Quenched free energy of a disordered gas of trimers on a chain

Rods cover three consecutive sites of an infinite chain without overlapping. A step adds a site, with weight u if a rod starts there or v if it is empty. Steps are independently of type A with (u, v) = (3, 3) or B with (u, v) = (4, 4), with probabilities 3/4 and 1/4. Bound γ = lim ⟨ln Z⟩/N = −βf per step.

Bounds are rounded outwards (lower ones down, upper ones up), and the gaps between them come from the printed numbers.

The state is how many further sites are already covered, 0, 1 or 2. From the old state (row) to the new (column), the transfer matrices are A = [3 0 3; 1 0 0; 0 1 0] and B = [4 0 4; 1 0 0; 0 1 0].

By Jensen, averaging Z itself bounds γ from above: (3/4)A + (1/4)B = [13 0 13; 4 0 0; 0 4 0]/4 has the characteristic polynomial 4λ³ − 13λ² − 13 and top eigenvalue 3.5133, so γ ≤ 1.2566. Multiplying each type's matrix by some c > 0 only adds ⟨ln c⟩ to γ, but can improve this annealed bound (Morita). Annealing shifts the types' frequencies to 0.700 and 0.300, and c = (9, 7) counters that. It gives [109 0 109; 34 0 0; 0 34 0]/4, with eigenvalue 29.5107, and subtracting (3/4) ln 9 + (1/4) ln 7 leaves γ ≤ 1.2504. Such weights on runs of 2, 3 and 4 steps give 1.2503571, 1.2503571 and 1.2503571. From below, ln Z is convex in the entries' logarithms, so each entry may be replaced by its geometric mean: [3.22371 0 3.22371; 1 0 0; 0 1 0] has eigenvalue 3.48859, and γ ≥ 1.2494.

End the product of matrices with the column e = (4, 1, 1), which doesn't change γ. A step M after the k steps W multiplies Z by a weighted mean of the ratios of WMe's components to We's, whatever came earlier. So the mean logarithms of the least and greatest ratio bound γ.
k = 0: Ae = (15, 4, 1): 1 to 4; Be = (20, 4, 1): 1 to 5. So ln 1 ≤ γ ≤ (3/4) ln 4 + (1/4) ln 5, or 0.000 ≤ γ ≤ 1.443.
k = 1: AAe = (48, 15, 4): 16/5 to 4; ABe = (63, 20, 4): 4 to 5; BAe = (64, 15, 4): 16/5 to 4; BBe = (84, 20, 4): 4 to 5. So (3/4) ln(16/5) + (1/4) ln 4 ≤ γ ≤ (3/4) ln 4 + (1/4) ln 5, or 1.218 ≤ γ ≤ 1.443.
k = 2: AAAe = (156, 48, 15): 16/5 to 15/4; AABe = (201, 63, 20): 67/16 to 5; ABAe = (204, 64, 15): 16/5 to 15/4; ABBe = (264, 84, 20): 88/21 to 5; BAAe = (208, 48, 15): 16/5 to 15/4; BABe = (268, 63, 20): 67/16 to 5; BBAe = (272, 64, 15): 16/5 to 15/4; BBBe = (352, 84, 20): 88/21 to 5. So 1.230 ≤ γ ≤ 1.394.
k = 3: AAAAe = (513, 156, 48): 16/5 to 171/52; AAABe = (663, 201, 63): 67/16 to 17/4; AABAe = (657, 204, 64): 16/5 to 219/67; AABBe = (852, 264, 84): 88/21 to 284/67; ABAAe = (669, 208, 48): 16/5 to 223/68; ABABe = (864, 268, 63): 67/16 to 72/17; ABBAe = (861, 272, 64): 16/5 to 287/88; ABBBe = (1116, 352, 84): 88/21 to 93/22; BAAAe = (684, 156, 48): 16/5 to 171/52; BAABe = (884, 201, 63): 67/16 to 17/4; BABAe = (876, 204, 64): 16/5 to 219/67; BABBe = (1136, 264, 84): 88/21 to 284/67; BBAAe = (892, 208, 48): 16/5 to 223/68; BBABe = (1152, 268, 63): 67/16 to 72/17; BBBAe = (1148, 272, 64): 16/5 to 287/88; BBBBe = (1488, 352, 84): 88/21 to 93/22. So 1.230 ≤ γ ≤ 1.253.

Gaps are relative to the plain annealed bound's excess over the last row's midpoint, 0.0062.
k | sequences | γ ≥ | γ ≤ | gap | time
3 | 16 | 1.230 | 1.253 | 371% | <0.01 s
4 | 32 | 1.241 | 1.253 | 194% | <0.01 s
5 | 64 | 1.2501 | 1.2526 | 40% | <0.01 s
6 | 128 | 1.25014 | 1.25088 | 12% | <0.01 s
7 | 256 | 1.25014 | 1.25038 | 3.9% | <0.01 s
8 | 512 | 1.250333 | 1.250375 | 0.68% | <0.01 s
10 | 2,048 | 1.2503556 | 1.2503577 | 0.034% | 0.01 s
12 | 8,192 | 1.25035700 | 1.25035715 | 0.0024% | 0.05 s

The periodic chain AABA = [126 36 117; 39 12 36; 12 4 12] grows at 1.2502 per step, below γ. Long pure stretches, with eigenvalues 3.2790 and 4.2242, give 1.2509, above γ.